Eight pairs in 16 uncorrelated levels, with constant pairing

A grain has 16 twofold levels at ε₁, …, ε₁₆ = 0, 0.5, 0.6, 1.1, 2, 3.1, 4.7, 6.6, 6.7, 8.2, 8.9, 11.1, 12.5, 12.5, 14.4, 15. With b_i† creating a pair in level i and n_i = b_i†b_i = 0 or 1, H = Σ 2ε_i n_i − Σ G_ij b_i†b_j, where G_ij = 0.3 for all i and j. Bound the lowest energy E of 16 electrons that are all paired (12,870 states).

Bounds are rounded outwards (lower ones down, upper ones up). Gaps come from the printed numbers.

The best single filling of eight levels gives E ≤ 37.2 − 2.4 = 34.8. Second-order perturbation theory lowers that by 0.3²/0.2 + 0.3²/3.2 + 0.3²/4 + 0.3²/4.6 + … (64 terms) ≈ 0.851, to 33.949, which the bounds below show to be over E. ⟨H⟩ is linear in the positive matrix P_ij = ⟨b_i†b_j⟩ of trace 8, and a single pair's energies are ≥ −0.90, 0.52, 1.11, 1.98, …, so E ≥ 8·(−0.90) = −7.20. Yang's cap of 8·9/16 = 9/2 on P's eigenvalues gives E ≥ (9/2)·(−0.90) + (7/2)·0.52 ≥ −2.23.

Projected BCS gives E ≤ 33.885 and diagonalization gives E ≤ 33.763, a gain of 1.037 on the single filling, and gaps are shares of that. Minimizing ⟨H⟩ under more and more conditions that every state obeys (⪰ 0 marks a Gram matrix) gives lower bounds:
(1) P ⪰ 0, ⟨n_i⟩ ≤ 1 and Σ⟨n_i⟩ = 8 (136 moments, 50 ms): E ≥ 12.035, gap 2095%. This optimum has |P(1,2)| = 1.00, above √((1 − ⟨n₁⟩)(1 − ⟨n₂⟩)) = √((1 − 1.00)(1 − 1.00)), which (2) forbids.
(2) Holes, ⟨b_i b_j†⟩ ⪰ 0 (136 moments, 50 ms): E ≥ 33.680, gap 8.0%.
(3) Positive density matrices for all 120 sets of two levels (256 moments, 0.3 s): E ≥ 33.680, no gain to these digits.
(4) ⟨n_i n_j⟩ ⪰ 0 and Σ_j ⟨n_i n_j⟩ = 8⟨n_i⟩ (256 moments, 0.3 s): E ≥ 33.728, gap 3.4%. This optimum violates (5), with the eigenvalue −0.016 at k = 9.
(5) The 32 matrices ⟨m b_i†b_j + (1 − m) b_j b_i†⟩ ⪰ 0, with m = n_k or 1 − n_k and i, j ≠ k (256 moments, 0.6 s): E ≥ 33.734, gap 2.8%.
(6) Both halves of (5) separately, with Σ_(k≠i,j) ⟨n_k b_i†b_j⟩ = 7 P_ij for i ≠ j (1,936 moments, 5 s): E ≥ 33.742, gap 2.0%.
At (5), dropping (2) gives 33.695, (3) gives 33.683 and (4) gives 33.733.

Some of the moments at some of these optima (uncertified), beside the trial states':
optimum | (1) | (2) | (4) | (6) | projected BCS | diagonalization
⟨n₁⟩ | 1.00 | 0.99 | 0.99 | 0.99 | 1.00 | 1.00
⟨n₅⟩ | 1.00 | 0.99 | 0.99 | 0.99 | 0.99 | 0.99
⟨n₆⟩ | 1.00 | 0.98 | 0.98 | 0.99 | 0.99 | 0.99
⟨n₇⟩ | 1.00 | 0.94 | 0.96 | 0.96 | 0.96 | 0.97
⟨n₈⟩ | 0.34 | 0.56 | 0.57 | 0.57 | 0.60 | 0.57
⟨n₉⟩ | 0.31 | 0.44 | 0.41 | 0.41 | 0.38 | 0.41
⟨n₁₀⟩ | 0.12 | 0.05 | 0.04 | 0.05 | 0.05 | 0.04
⟨n₁₁⟩ | 0.09 | 0.03 | 0.03 | 0.03 | 0.03 | 0.03
⟨n₁₂⟩ | 0.04 | 0.01 | 0.01 | 0.01 | 0.01 | 0.01
⟨n₁₆⟩ | 0.02 | 0.004 | 0.004 | 0.003 | 0.003 | 0.003
P(8,1) | 0.58 | 0.04 | 0.04 | 0.04 | 0.04 | 0.04
P(8,7) | 0.58 | 0.15 | 0.11 | 0.11 | 0.11 | 0.10
P(8,9) | 0.32 | 0.49 | 0.46 | 0.45 | 0.42 | 0.45
P(8,10) | 0.20 | 0.16 | 0.14 | 0.14 | 0.16 | 0.14
P(8,16) | 0.08 | 0.04 | 0.03 | 0.03 | 0.04 | 0.03
P's top eigenvalue | 8.00 | 1.44 | 1.34 | 1.33 | 1.33 | 1.31

So E is 33.742 to 33.763, with the lower bound from step (6), whose own certificate isn't printed. Other sectors are bounded by separate runs of step (6) and of the trial states. With levels 8 and 9 blocked by single electrons (energy 6.6 + 6.7) and seven pairs in the rest, the total is 34.888 to 34.891. Breaking that pair changes the energy by 1.125 to 1.149, against 0.1 without interaction. With levels 7 and 9 blocked by single electrons (energy 4.7 + 6.7) and seven pairs in the rest, the total is 36.724 to 36.728. Breaking that pair changes the energy by 2.961 to 2.986, against 2 without interaction.